BeB⁸⁺ at a bond length of 3, 3dπ state: a lower bound for an excited state, by cutting at its nodes

An electron moves around two fixed nuclei on the z axis: A, of charge 5, at z = −1.5, and B, of charge 4, at z = 1.5. The boron nucleus is A, not B. The electron's distances are a from A and b from B. In atomic units, without the constant Coulomb energy between A and B,
  H = −∇²/2 + V, with V = −5/a − 4/b.
Use the prolate spheroidal coordinates λ = (a + b)/3 and μ = (a − b)/3, and let p = λ² − μ², so that λ ≥ 1, −1 ≤ μ ≤ 1 and V = 2μ/(3p) − 6λ/p. The eigenfunctions with angular momentum 1 about the axis can be taken to be (x + iy) times a function of λ times a function of μ. E is the energy of the one with no nodes in λ and one node in μ, named here by its united-atom limit. Numerically, E ≈ −3.66336 (computed). The task is to prove E ≥ −3.67 without a basis set.

With the factor x + iy taken out, 4.5p(H + 3.67) acts as the sum of
  L = −(λ² − 1)∂²/∂λ² − 4λ∂/∂λ + 16.515λ² − 27λ and
  M = −(1 − μ²)∂²/∂μ² + 4μ∂/∂μ + 3μ − 16.515μ².
Let F be L's eigenvalue with no nodes, and G be M's with one node. If −3.67 is replaced by a higher energy, F + G falls, because p > 0, and it vanishes at E. So the claim is that F + G ≥ 0. Numerically F ≈ 2.7410 and G ≈ −2.7025, so the two lower bounds can afford to lose 0.0385 between them.

To bound an eigenvalue with n nodes, cut the range at any n points. Vanishing there is n conditions, so by the min–max principle the eigenvalue is at least the lowest of the pieces' own lowest eigenvalues, for functions that vanish at the cuts. Nothing is lost if the cuts are at the true nodes. By Barta's inequality, a piece's lowest eigenvalue is at least the infimum of w = Lφ/φ, or Mφ/φ, for any smooth φ that is positive inside it. Take φ to be exp(−S) times a factor that vanishes at the cuts, with separate coefficients in S on each piece. Each round works on one variable, and first tries moving its cuts, if any are free to move. If there are none, or that wins back too little of the loss, it adds a term instead. The terms to try are drawn at random from a short list, with some constants sized from the computed mean of λ. They are judged by the total over the pieces, since moving the cuts can share out a gain. Optimized values are only computed. The losses come from the printed numbers, as does the final percentage, which is rounded up.

λ needs no cut.
On λ ≥ 1, with φ = exp(−αλ),
  w = −α²(λ² − 1) + (4α − 27)λ + 16.515λ².
The best choice is α ≈ 3.39, for which inf w ≈ 2.502.

First cut μ at the node of the united atom's spherical harmonic, μ = 0.
On −1 ≤ μ ≤ 0, with φ = −μ exp(−αμ),
  w = 2α(1 − μ²)/μ + 4 − α²(1 − μ²) + (3 − 4α)μ − 16.515μ².
The best choice is α ≈ 0.000, for which inf w ≈ −15.5.
On 0 ≤ μ ≤ 1, with φ = μ exp(−αμ),
  w = 2α(1 − μ²)/μ + 4 − α²(1 − μ²) + (3 − 4α)μ − 16.515μ².
The best choice is α ≈ 0.000, for which inf w ≈ −9.5.

Round 1. The bounds lose 0.24 on F and 13 on G, so work on G. The lowest piece is −1 ≤ μ ≤ 0. A piece's level rises as it shrinks, so adjust the cut numerically, towards equal bounds. Rounded, the new cut is at μ = −0.2, and inf w on the pieces is −12.8 and −11.8.

Round 2. The bounds lose 0.24 on F and 10 on G, so work on G. An attempt to move the cut gains little. The piece whose bound is furthest below its own computed level is −0.2 ≤ μ ≤ 1, where the best S is about 0.42μ, for which w is 4, 4, 2, −4 and −9 at μ = −0.1, 0.1, 0.4, 0.7 and 0.9. Try another term in S:
  term | inf w on each piece
  1/(2 − μ) | −5.8, −3.7
  ln(2 + μ) | −6.4, −2.4
  μ⁴ | −7.0, −4.7
Keep ln(2 + μ), which has the highest total, so that S = αμ + β ln(2 + μ).

Round 3. The bounds lose 0.24 on F and 3.7 on G, so work on G. The lowest piece is −1 ≤ μ ≤ −0.2. A piece's level rises as it shrinks, so adjust the cut numerically, towards equal bounds. Rounded, the new cut is at μ = −0.51, and inf w on the pieces is −2.708 and −2.796.

Round 4. The bounds lose 0.24 on F and 0.094 on G, so work on F. The best S is about 3.4λ, for which w is 3.12, 2.51, 3.10, 14.37 and 75.86 at λ = 1, 1.3, 1.7, 2.9 and 5.2. Try another term in S:
  term | inf w
  1/(1 + λ) | 2.7252
  ln(λ) | 2.7137
  ln(1 + λ) | 2.7159
  ln(2 + λ) | 2.6540
Keep 1/(1 + λ), so that S = αλ + β/(1 + λ).

Round 5. The bounds lose 0.016 on F and 0.094 on G, so work on G. An attempt to move the cut gains little. The piece whose bound is furthest below its own computed level is −1 ≤ μ ≤ −0.51, where the best S is about −0.6349μ + 3 ln(2 + μ), for which w is −2.133, −2.705, −2.434, −1.730 and −0.934 at μ = −0.98, −0.87, −0.76, −0.65 and −0.55. Try another term in S:
  term | inf w on each piece
  ln(1 + μ²) | −2.487, −2.764
  μ⁴ | −2.486, −2.760
  ln(2 − μ) | −2.477, −2.768
  μ² | −2.491, −2.787
Keep ln(2 − μ), which has the highest total, so that S = αμ + β ln(2 + μ) + γ ln(2 − μ).

Round 6. The bounds lose 0.016 on F and 0.066 on G, so work on G. The lowest piece is −0.51 ≤ μ ≤ 1. A piece's level rises as it shrinks, so adjust the cut numerically, towards equal bounds. Rounded, the new cut is at μ = −0.5, and inf w on the pieces is −2.685 and −2.758.

Round 7. The bounds lose 0.016 on F and 0.056 on G, so work on G. An attempt to move the cut gains little. The piece whose bound is furthest below its own computed level is −0.5 ≤ μ ≤ 1, where the best S is about −7.50464μ + 15.006 ln(2 + μ) − 0.48 ln(2 − μ), for which w is 9.854, −2.529, −2.710, −2.746 and −2.747 at μ = −0.4, −0.1, 0.3, 0.6 and 0.9. Try another term in S:
  term | inf w on each piece
  ln(1 + μ²) | −2.6828, −2.7542
  μ⁴ | −2.6824, −2.7137
  1/(2 − μ) | −2.6829, −2.7558
  μ⁶ | −2.6828, −2.7554
  μ³ | −2.6827, −2.7546
Keep μ⁴, which has the highest total, so that S = αμ + β ln(2 + μ) + γ ln(2 − μ) + δμ⁴.

The bounds are now about 2.7252 and −2.7137, whose sum is safely positive. So it is enough to prove F ≥ 2.72 and G ≥ −2.72. On each piece, try subsets of the terms, and keep the fewest that leave room for rounding. Round their coefficients one at a time, optimizing the rest again. With these rounded coefficients, each piece's inequality is one for a polynomial on an interval, and is proved by Bernstein subdivision:
  λ ≥ 1: φ = exp(−S) with S = 3.765λ + 1.85/(1 + λ) gives w ≥ 2.72
  −1 ≤ μ ≤ −0.5: φ = (−0.5 − μ) exp(−S) with S = 6.69μ + 13.4 ln(2 − μ) gives w ≥ −2.72
  −0.5 ≤ μ ≤ 1: φ = (0.5 + μ) exp(−S) with S = −1.412μ + 7.1 ln(2 + μ) + 4.2 ln(2 − μ) + 0.3μ⁴ gives w ≥ −2.72
Hence F + G ≥ 0, and E ≥ −3.67, which is within 0.19% of the computed E.